Six protons and eight neutrons in the 0h11/2 shell with an attraction in J = 11 pairs alone: bounds on the lowest I = 32, T = 1 level

Six protons and eight neutrons occupy one j = 11/2 orbit, a finite basis of 24 states. In MeV,
H = −n₁₁,
where n_J counts the pairs of angular momentum J = 0, …, 11 (isospin 1 for even J, 0 for odd). The lowest level thus has as many J = 11 pairs as its quantum numbers permit. Bound E, the lowest of the three levels with total spin I = 32 and isospin T = 1.

Bounds are rounded outwards (lower ones down, upper ones up), and the certificate's collected terms down. Gaps and percentages come from the printed numbers.

⟨H⟩ depends only on the mean n_J ≥ 0, so minimizing it under any conditions that every state obeys bounds E from below. There are 14·13/2 = 91 pairs, so E ≥ 91·(−1) = −91. Written as a sum over pairs, T² fixes Y = n₀ + n₂ + n₄ + n₆ + n₈ + n₁₀ at T(T + 1)/2 + 3·14·12/8 = 64. Likewise I² fixes X = 2 n₁ + 6 n₂ + 12 n₃ + 20 n₄ + 30 n₅ + 42 n₆ + 56 n₇ + 72 n₈ + 90 n₉ + 110 n₁₀ + 132 n₁₁ at I(I + 1) + 14·12·j(j + 1) = 1056 + 6006 = 7062. These sum rules give −27.00, at n₆ = 37, n₈ = 27 and n₁₁ = 27.

The square of the rank-k multipole operator (k = 2, …, 11) can't be negative. Recoupled into pairs, it is G_k = 14 + 2 Σ R_k(J) n_J ≥ 0, with R_k(J) = −12(−1)^J{11/2 11/2 J; 11/2 11/2 k} (a 6j symbol). The isovector one (k ≥ 1) is G′_k = 42 + 2 (Σ_(J even) − 3 Σ_(J odd)) R_k(J) n_J ≥ 0. The ten holes form pairs too. In a channel of w = 2J + 1 (singlet) or 3(2J + 1) (triplet) states, reordering the operators counts h_J = n_J + w(1 − 2·14/24) ≥ 0 of them, so n₀ ≥ 1/2, n₁ ≥ 1/2, n₂ ≥ 5/2, n₃ ≥ 7/6, n₄ ≥ 9/2, n₅ ≥ 11/6, n₆ ≥ 13/2, n₇ ≥ 5/2, n₈ ≥ 17/2, n₉ ≥ 19/6, n₁₀ ≥ 21/2 and n₁₁ ≥ 23/6. The SO(5) quasi-spin Casimir gives n₀ = [(14 − v)(16 − v)/4 + t(t + 1) − 2]/12 at seniority v and reduced isospin t. State counting allows (v, t) = (8, 0) and (10, 1), with n₀ = 5/6 and 1/2, so n₀ ≤ 5/6.

Of these 34 inequalities the minimum violates 14. Each step imposes the violated one that raises the bound most. Only the closest runners-up are named, and bounds come from the unrounded minima.
1. G′₁ = 42 − (286 n₀ − 834 n₁ + 262 n₂ − 714 n₃ + 206 n₄ − 498 n₅ + 118 n₆ − 186 n₇ − 2 n₈ + 222 n₉ − 154 n₁₀ + 726 n₁₁)/143 is −125 there. Imposing G′₁ ≥ 0 gives E ≥ −18.40, at n₀ = 881/40, n₁ ≈ 8.61, n₁₀ = 41.975 and n₁₁ ≈ 18.39. In its place, n₉ ≥ 19/6 would give −23.84, n₇ ≥ 5/2 would give −24.50 and n₅ ≥ 11/6 would give −25.17.
2. Imposing n₉ ≥ 19/6 gives E ≥ −16.25, at n₀ = 881/40, n₁ ≈ 7.59, n₉ = 19/6, n₁₀ = 41.975 and n₁₁ ≈ 16.25. In its place, G′₂ (which was −33) would give −17.11, n₇ ≥ 5/2 would give −17.36 and n₅ ≥ 11/6 would give −18.00.
3. Imposing n₇ ≥ 5/2 gives E ≥ −15.21, at n₀ = 881/40, n₁ = 49/8, n₇ = 5/2, n₉ = 19/6, n₁₀ = 41.975 and n₁₁ = 365/24. In its place, G′₂ (which was −12) would give −15.84.
4. Imposing n₅ ≥ 11/6 gives E ≥ −14.82, at n₀ = 881/40, n₁ ≈ 4.69, n₅ = 11/6, n₇ = 5/2, n₉ = 19/6, n₁₀ = 41.975 and n₁₁ ≈ 14.81. In its place, n₃ ≥ 7/6 would give −15.12.
5. Imposing n₃ ≥ 7/6 gives E ≥ −14.73, at n₀ = 881/40, n₁ ≈ 3.61, n₃ = 7/6, n₅ = 11/6, n₇ = 5/2, n₉ = 19/6, n₁₀ = 41.975 and n₁₁ ≈ 14.72. In its place, n₂ ≥ 5/2 would give no gain.
6. Imposing n₂ ≥ 5/2 gains nothing, but moves the minimum to n₀ ≈ 19.66, n₁ ≈ 3.61, n₂ = 5/2, n₃ = 7/6, n₅ = 11/6, n₇ = 5/2, n₉ = 19/6, n₁₀ ≈ 41.84 and n₁₁ ≈ 14.72.
7. Imposing n₄ ≥ 9/2 gains nothing, but moves the minimum to n₀ ≈ 15.98, n₁ ≈ 3.61, n₂ = 5/2, n₃ = 7/6, n₄ = 9/2, n₅ = 11/6, n₇ = 5/2, n₉ = 19/6, n₁₀ ≈ 41.02 and n₁₁ ≈ 14.72.
8. Imposing n₆ ≥ 13/2 gains nothing, but moves the minimum to n₀ ≈ 11.96, n₁ ≈ 3.61, n₂ = 5/2, n₃ = 7/6, n₄ = 9/2, n₅ = 11/6, n₆ = 13/2, n₇ = 5/2, n₉ = 19/6, n₁₀ ≈ 38.54 and n₁₁ ≈ 14.72.
9. Imposing n₈ ≥ 17/2 gains nothing, but moves the minimum to n₀ = 361/40, n₁ ≈ 3.61, n₂ = 5/2, n₃ = 7/6, n₄ = 9/2, n₅ = 11/6, n₆ = 13/2, n₇ = 5/2, n₈ = 17/2, n₉ = 19/6, n₁₀ = 32.975 and n₁₁ ≈ 14.72.
10. G′₂ = 42 + (10010 n₀ − 27510 n₁ + 7562 n₂ − 15990 n₃ + 2690 n₄ + 210 n₅ − 2590 n₆ + 13314 n₇ − 5110 n₈ + 12090 n₉ − 550 n₁₀ − 18150 n₁₁)/5005 is −12.0 there. Imposing G′₂ ≥ 0 gives E ≥ −14.27, at n₀ = 361/40, n₂ = 5/2, n₃ ≈ 4.16, n₄ = 9/2, n₅ ≈ 2.91, n₆ = 13/2, n₇ = 5/2, n₈ = 17/2, n₉ = 19/6, n₁₀ = 32.975 and n₁₁ ≈ 14.26. In its place, G₃ (which was −24) would give no gain.
11. G′₃ = 42 − (6006 n₀ − 14994 n₁ + 3198 n₂ − 3018 n₃ − 1058 n₄ + 7350 n₅ − 2730 n₆ + 5166 n₇ + 294 n₈ − 7074 n₉ + 2574 n₁₀ + 6534 n₁₁)/3003 is −31.1 there. Imposing G′₃ ≥ 0 gives E ≥ −13.22, at n₁ ≈ 1.82, n₂ = 5/2, n₃ = 7/6, n₄ ≈ 15.53, n₅ = 11/6, n₆ = 13/2, n₇ ≈ 5.27, n₈ = 17/2, n₉ ≈ 3.69, n₁₀ ≈ 30.97 and n₁₁ ≈ 13.22. In its place, G₃ (which was −18) would give −13.92.
12. G′₄ = 42 + (6006 n₀ − 12978 n₁ + 1614 n₂ + 3174 n₃ − 2593 n₄ + 7035 n₅ − 525 n₆ − 4977 n₇ + 2373 n₈ − 999 n₉ − 2871 n₁₀ − 3267 n₁₁)/3003 is −20.8 there. Imposing G′₄ ≥ 0 gives E ≥ −12.94, at n₀ ≈ 6.59, n₁ ≈ 2.76, n₂ = 5/2, n₃ = 7/6, n₄ ≈ 5.48, n₅ = 11/6, n₆ ≈ 9.14, n₇ = 5/2, n₈ = 17/2, n₉ ≈ 5.81, n₁₀ ≈ 31.79 and n₁₁ ≈ 12.93. In its place, G₄ (which was −13) would give −13.09.
13. G₃ = 14 − (6006 n₀ + 4998 n₁ + 3198 n₂ + 1006 n₃ − 1058 n₄ − 2450 n₅ − 2730 n₆ − 1722 n₇ + 294 n₈ + 2358 n₉ + 2574 n₁₀ − 2178 n₁₁)/3003 is −16.9 there. Imposing G₃ ≥ 0 gives E ≥ −12.87, at n₀ ≈ 1.31, n₂ = 5/2, n₃ ≈ 3.92, n₄ ≈ 12.96, n₅ ≈ 2.25, n₆ ≈ 7.79, n₇ = 5/2, n₈ = 17/2, n₉ ≈ 5.46, n₁₀ ≈ 30.95 and n₁₁ ≈ 12.87. In its place, n₀ ≤ 5/6 would give −12.90.
14. G₄ = 14 + (6006 n₀ + 4326 n₁ + 1614 n₂ − 1058 n₃ − 2593 n₄ − 2345 n₅ − 525 n₆ + 1659 n₇ + 2373 n₈ + 333 n₉ − 2871 n₁₀ + 1089 n₁₁)/3003 is −13.9 there. Imposing G₄ ≥ 0 gives E ≥ −12.81, at n₀ ≈ 3.39, n₁ ≈ 1.11, n₂ = 5/2, n₃ ≈ 2.14, n₄ ≈ 5.59, n₅ = 11/6, n₆ ≈ 14.18, n₇ ≈ 4.37, n₈ = 17/2, n₉ ≈ 4.74, n₁₀ ≈ 29.85 and n₁₁ ≈ 12.81. In its place, n₁ ≥ 1/2 would give −12.85.
15. G₅ = 14 − (14586 n₀ + 8466 n₁ − 102 n₂ − 5950 n₃ − 5695 n₄ − 307 n₅ + 4953 n₆ + 4269 n₇ − 2445 n₈ − 5625 n₉ + 4851 n₁₀ − 1089 n₁₁)/7293 is −11.5 there. Imposing G₅ ≥ 0 gives E ≥ −12.66, at n₁ ≈ 1.06, n₂ ≈ 6.77, n₃ ≈ 2.05, n₄ ≈ 5.87, n₅ = 11/6, n₆ ≈ 10.74, n₇ ≈ 4.53, n₈ ≈ 12.11, n₉ ≈ 4.88, n₁₀ ≈ 28.51 and n₁₁ ≈ 12.65. In its place, n₀ ≤ 5/6 would give −12.74.
16. Imposing n₀ ≥ 1/2 gives E ≥ −12.66, at n₀ = 1/2, n₁ ≈ 1.05, n₂ ≈ 5.75, n₃ ≈ 2.05, n₄ ≈ 6.69, n₅ = 11/6, n₆ ≈ 10.31, n₇ ≈ 4.54, n₈ ≈ 12.28, n₉ ≈ 4.88, n₁₀ ≈ 28.47 and n₁₁ ≈ 12.65.
Now all 34 hold, and n₉ ≥ 19/6, n₇ ≥ 5/2, n₃ ≥ 7/6, n₂ ≥ 5/2, n₄ ≥ 9/2, n₆ ≥ 13/2 and n₈ ≥ 17/2 are no longer tight. For a certificate, subtract the conditions with rounded multipliers, collect terms, and give all 91 pairs the lowest coefficient:
H ≥ H − 0.07389 G′₁ − 0.03128 h₅ − 0.08006 G′₂ − 0.05525 G′₃ − 0.01742 G′₄ − 0.0146 G₃ − 0.02435 G₄ − 0.01578 G₅ − 0.007711 h₀ − 0.2511 (Y − 64) + 0.0002558 (X − 7062)
≥ 4.0408 − 0.1835 n₀ − 0.1835 n₁ − 0.1835 n₂ − 0.1835 n₃ − 0.1835 n₄ − 0.1835 n₅ − 0.1835 n₆ − 0.1835 n₇ − 0.1835 n₈ − 0.1835 n₉ − 0.1835 n₁₀ − 0.1834 n₁₁
≥ 4.0408 − 91·0.1835 ≥ −12.66.
Leaving out one group at a time, the linear program falls to −17.84 without the G′_k, to −12.87 without the odd-rank G_k, to −12.85 without the even-rank G_k and to −12.70 without the hole pairs, and can spare seniority.

Trial states in this sector bound E from above. One of greatest G₂, with n_J ≈ 0.72, 0.64, 3.33, 1.56, 6.49, 2.69, 10.71, 4.38, 16.84, 6.82, 25.91, 10.90, gives E ≤ −10.90. The best I = 32, T = 1 vector in 5 determinants (40 ms), with n_J ≈ 0.68, 0.62, 3.29, 1.59, 6.57, 2.70, 10.72, 4.38, 16.84, 6.80, 25.90, 10.91, gives E ≤ −10.91. The best vector's excess of 1.75 MeV over −12.66 comes from the certificate's terms (multiplier times value in the unrounded state), led by 0.08006·6.38 for G′₂ (29%), 0.05525·8.20 for G′₃ (26%), 0.07389·5.11 for G′₁ (22%), 0.01742·10.0 for G′₄ (10%) and 0.02435·3.49 for G₄ (5%).

For O of the form a†a†a† (T1) or a†a†a (T2), the three-body terms of O†O + OO† ≥ 0 cancel, which leaves 61 matrix conditions on the n_J, of size ≤ 12. Step 16 violates 23, above all T2 at rank 5/2 and isospin 1/2. That one implies 2 n₀ − 10 n₁ + 8 n₂ + 17 n₃ + 4 n₄ + 10 n₅ − 2 n₆ + n₇ + 52 n₈ + 24 n₉ − 47 n₁₀ + 16 n₁₁ ≥ 0, where step 16 has −280, and this cut alone gives −12.48. With all 61, a minimum (uncertified) has n_J ≈ 0.72, 0.68, 3.62, 1.59, 6.73, 2.63, 10.55, 4.14, 16.33, 6.69, 26.05, 11.27.
conditions | E ≥ | gap | time
sum rules | −27.00 | 545% | <1 ms
linear program | −12.66 | 59% | 8 ms
+ T1 | −12.54 | 55% | 50 ms
+ T2 | −11.28 | 13% | 0.1 s
Gaps to the upper bound are shares of the 2.95 MeV of binding below −7.96, the mean energy of all T = 1 states. So −11.28 ≤ E ≤ −10.91 MeV, with the lower bound from the T2 row, whose own certificate isn't printed.

Adding ⟨H⟩ ≤ −10.91 and extremizing each n_J encloses its mean in the true lowest state.
J | linear program | + T1, T2
0 | 0.50 to 0.84 | 0.50 to 0.84
1 | 0.50 to 2.09 | 0.50 to 1.00
2 | 2.50 to 6.59 | 2.50 to 4.20
3 | 1.16 to 3.82 | 1.16 to 2.08
4 | 4.50 to 11.54 | 5.55 to 7.62
5 | 1.83 to 6.03 | 2.29 to 3.49
6 | 6.50 to 17.07 | 9.96 to 12.57
7 | 2.50 to 8.08 | 3.90 to 5.37
8 | 12.06 to 25.20 | 16.03 to 19.03
9 | 3.63 to 8.81 | 6.24 to 7.32
10 | 21.62 to 29.31 | 24.31 to 26.34
11 | 10.91 to 12.66 | 10.91 to 11.28
An average state of this isospin has n₁₁ = 207/26, so the lowest one has at least 1.3 times as many J = 11 pairs.